Barta's bound for the XXZ model on a 10-site fragment of the face-centred cubic lattice

For 10 spins 1/2, H = Σ (−SᵢˣSⱼˣ − SᵢʸSⱼʸ + 0.5 SᵢᶻSⱼᶻ) over 13 bonds: 1–2, 1–3, 1–4, 2–4, 2–7, 2–9, 3–4, 3–8, 3–10, 4–5, 4–6, 7–9, 8–10. Bound the lowest energy E with total Sᶻ = 0, and the step from E to the lowest energy with Sᶻ = 1.

Bounds are rounded outwards (lower ones down, upper ones up) unless marked “about”, and the stars' minima are rounded down. Errors and the step's range come from the printed bounds.

Every exchange element is −1/2, though the graph has odd loops, so E ≥ min Hψ/ψ for any ψ > 0 on the 252 configurations with 5 spins down. If a counts antiparallel bonds, ψ = 1 has Hψ/ψ = 1.625 − 0.75a. As a is at most 10 and averages 13×2×5×5/(10×9) = 65/9, −5.875 ≤ E ≤ −3.791.

Take ψ = tᵃ with t = 1.29. Exchanging an antiparallel bond's spins adds −½t^(the change in a) to the diagonal energy. The worst configuration at each a:
a | configurations | down spins of the worst | Hψ/ψ
10 | 8 | {2,3,5,6,7} | −0.875 − ½(1 + t⁻¹ + 5t⁻² + 2t⁻³ + t⁻⁵) ≥ −3.871
9 | 34 | {2,3,4,7,8} | −0.625 − ½(6 + 2t⁻¹ + t⁻²) ≥ −4.701
8 | 92 | {1,2,5,7,8} | −0.375 − ½(2t + 6) ≥ −4.665
7 | 54 | {1,3,4,5,7} | −0.125 − ½(3t² + 2t + 1 + t⁻²) ≥ −4.712
6 | 16 | {1,2,3,4,7} | 0.125 − ½(5t² + 1) ≥ −4.536
5 | 32 | {1…5} | 0.375 − ½(t⁴ + 4t²) ≥ −4.338
4 | 16 | {1,2,4,5,6} | 0.625 − ½(t⁵ + t³ + 2t²) ≥ −3.899
So E ≥ −4.712. Raising t worsens the row a = 7, and lowering it a = 9. Numerically, those values of a hold 11% and 34% of the true state's weight.

For comparison, a star of d bonds with Sᶻ = m has its lowest level at −Δ/4 − ½√((d+1)²/4 + (Δ² − 1)m²) if |m| ≤ (d − 1)/2, where Δ = 0.5 is the zz coupling. Its polarized states, at Δd/4, lie higher. H is half the sum of the stars of 1, 2, 3, 4 and 5 bonds around every site, with the minima −0.125 − 2/4, −0.125 − ½√(1.5² − 0.75×0.5²), −0.125 − 4/4, −0.125 − ½√(2.5² − 0.75×0.5²) and −0.125 − 6/4, so E ≥ ½(−2×0.625 − 4×0.844 − 1.125 − 2×1.357 − 1.625) = −5.045.

The eigenvector certifies −4.32715 ≤ E ≤ −4.32714. Barta's and Rayleigh's bounds, each optimized, with parameters counted after symmetry and errors relative to that upper end:
  tᵃ (1 parameter): −4.703 (8.7%) and −4.224 (2.4%)
  a factor per bond (6 parameters): −4.469 (3.3%) and −4.316 (0.26%)
  + pairs at distance 2 (10 parameters): −4.369 (0.97%) and −4.3259 (0.029%)
  + all pairs (10 parameters): −4.369 (0.97%) and −4.3259 (0.029%)
Rayleigh's best t is about 1.319, and at its unrounded value Barta's bound is about −4.8.

With 4 spins down, such functions give [−4.27, −4.2159]. So by them alone the step lies between −4.27 + 4.3259 = 0.0559 and −4.2159 + 4.369 = 0.1531. That sector's eigenvector certifies [−4.21776, −4.21775], and the two eigenvectors narrow the difference to [0.10938, 0.1094].